Moment hierarchy for a compass–Heisenberg-type model on the square-kagome lattice, K = (1, 1), J = 0.2

Spins 1/2 with Pauli matrices σ = (X, Y, Z) sit on the infinite square-kagome lattice (corner-sharing triangles around squares and octagons). Its 2D cell has six sites (A1, A2, B1 to B4), and B3(0,1) is B3 shifted by (0,1) cells. Each cell's twelve bonds form two symmetry classes:
class 1, K₁ = 1: x-bonds A1–B2, A1–B3(0,1), A2–B1(1,0), A2–B4; y-bonds A1–B1, A1–B4(0,1), A2–B2, A2–B3(1,0) (making a connected net)
class 2, K₂ = 1: z-bonds B1–B2, B1–B3, B2–B4, B3–B4 (making squares)
H = Σ K σᵞᵢσᵞⱼ + J Σ σᵢ·σⱼ counts each bond once, with J = 0.2. Here γ is the bond's own axis. Bound the ground-state energy per site, e.

Bounds and proved ranges are rounded outwards (lower ends down, upper ends up). Gaps and percentages come from the printed numbers.

Let k₁, k₂ be the means of ⟨σᵞσᵞ⟩ over each class and c₁, c₂ those of ⟨σ·σ⟩ over each class. Then e = (4/3)k₁ + (2/3)k₂ + (4/15)c₁ + (2/15)c₂. A symmetry that permutes the bonds' axes permutes X, Y and Z with them, by a rotation that includes time reversal if the permutation is odd. One bond is diagonal in Bell states, with levels −1.6, −0.8, 1.2, 1.2. Term by term, e ≥ −2 × 1.6 = −3.2000.

Any state bounds e from above. These repeat a unit along the given cell vectors, perhaps with commuting or disjoint gates on top, so that interval arithmetic can evaluate them on the infinite lattice.
optimized unit | repeated by | e ≤
six unentangled spins | (1,0) (0,1) | −1.0333
six spins with 12 commuting gates exp(−iθSᶻSᶻ), one a bond, in local axes | (1,0) (0,1) | −1.1959
two 12-site clusters | (2,0) (1,−2) | −1.1662
one 12-site cluster joined by two 4-site gates | (1,0) (0,2) | −1.2118

The matrix ⟨P†Q⟩ over any list of operators is positive semidefinite in every state. A ground state averaged over symmetries keeps its energy, so entries can be equated under translations and 8 point operations, and many vanish or coincide by spin symmetries and time reversal. Optimizing over the remaining entries, or moments, is a semidefinite program, whose dual certificate is verified in interval arithmetic. Lists are centred on A1 and B1, with 1 included, and reach is the sum of an operator's sites' distances from the centre, in bonds. For example, with A1, B2, B1, B3(0,1) as sites 0 to 3, the matrix's real part includes
P \ Q | X₀ | X₁ | X₂ | iZ₀Y₂ | iZ₀Y₃
X₀ | 1 | k₁ | ⟨X₀X₂⟩ | k₁ | ⟨X₀X₂⟩
X₁ | k₁ | 1 | ⟨X₁X₂⟩ | 0 | 0
X₂ | ⟨X₀X₂⟩ | ⟨X₁X₂⟩ | 1 | −⟨Z₀Z₂⟩ | 0
iZ₀Y₂ | k₁ | 0 | −⟨Z₀Z₂⟩ | 1 | ⟨Y₂Y₃⟩
iZ₀Y₃ | ⟨X₀X₂⟩ | 0 | 0 | ⟨Y₂Y₃⟩ | 1

rung | operators added (how many at each centre) | moments | e ≥ | relative gap to −1.2118 | uncertified k₁, k₂, c₁, c₂ | seconds
1 | X, Y, Z to reach 1 (15+15); H's own bond strings to reach 1 (12+12) | 17 | −1.4778 | 22% | −0.57, −0.54, −1.24, −0.23 | <0.1
2 | X, Y, Z to reach 2 (39+36); H's own bond strings to reach 4 (60+54) | 407 | −1.4237 | 17% | −0.58, −0.52, −0.96, −0.32 | 0.2
3 | other Pauli strings on bonds to reach 2 (36+36) | 456 | −1.3960 | 15% | −0.55, −0.49, −1.19, −0.13 | 0.3
4 | products of spins two steps apart to reach 2 (108+99) | 1147 | −1.3660 | 13% | −0.54, −0.50, −1.05, −0.25 | 1
5 | three-spin products to reach 2 (162+162) | 1147 | −1.3193 | 8.9% | −0.51, −0.50, −0.99, −0.29 | 2
6 | H's own bond strings to reach 7 (168+174); other Pauli strings on bonds to reach 5 (192+180); products of spins two steps apart to reach 3 (180+189); three-spin products to reach 3 (378+378) | 6650 | −1.2905 | 6.5% | −0.48, −0.53, −0.93, −0.32 | 85
Three-spin products live on connected triples.

Starting from rung 5's −1.3193, each group of operators is either dropped or extended by one shell, and the extensions' gains were used to choose rung 6:
operators | e ≥ if dropped | next reach (how many) | moments | e ≥ if extended
X, Y, Z | −1.3193 | 3 (69+72) | 1915 | −1.3190
H's own bond strings | −1.3371 | 5 (96+90) | 1906 | −1.3114
other Pauli strings on bonds | −1.3193 | 3 (84+84) | 1538 | −1.3137
products of spins two steps apart | −1.3243 | 3 (180+189) | 2042 | −1.3141
three-spin products | −1.3660 | 3 (378+378) | 1538 | −1.3008
Dropping three-spin products costs most, 0.0467 or 43% of that rung's gap. Of the extensions that were run, that of three-spin products gains most, 0.0185 or 17% of that rung's gap. Adding other Pauli strings on bonds gained 0.0277 at first, but none of that is lost by dropping them now.

Rung 6 raises the −3.2000 found by hand to −1.2905, with a separate certificate that isn't printed. So −1.2905 ≤ e ≤ −1.2118, which is 0.1785 to 0.2572 below the unentangled state's −1.0333. Diagonalizing 12 sites with periods (1,1) (1,−1) gives an uncertified −1.2617. Minimizing and maximizing a mean under rung 5 and e ≤ −1.2118 bounds it too.
symmetry-averaged mean | rung 6, uncertified | best trial state | proved range
k₁ | −0.483 | −0.416 | −0.618 to −0.291
k₂ | −0.531 | −0.607 | −0.817 to −0.181
c₁ | −0.934 | −0.847 | not run
c₂ | −0.325 | −0.197 | −1.626 to 0.817

At other values of J, rung 5 and a state with commuting gates, its repeating unit and angles chosen afresh for each row, give these bounds, beside the rung's uncertified means:
J | e ≥ | e ≤ | relative gap | k₁ | k₂ | c₁ | c₂
−0.4 | −0.9128 | −0.7544 | 21% | −0.39 | −0.39 | 0.19 | 0.11
−0.2 | −0.9173 | −0.8204 | 12% | −0.49 | −0.49 | −0.01 | −0.50
0 | −1.0447 | −0.9489 | 10% | −0.52 | −0.53 | −0.52 | −0.53
0.4 | −1.6385 | −1.4542 | 13% | −0.48 | −0.49 | −0.97 | −0.56
0.6 | −1.9806 | −1.7279 | 15% | −0.46 | −0.47 | −0.96 | −0.69
1 | −2.6976 | −2.2996 | 17% | −0.43 | −0.44 | −0.96 | −0.81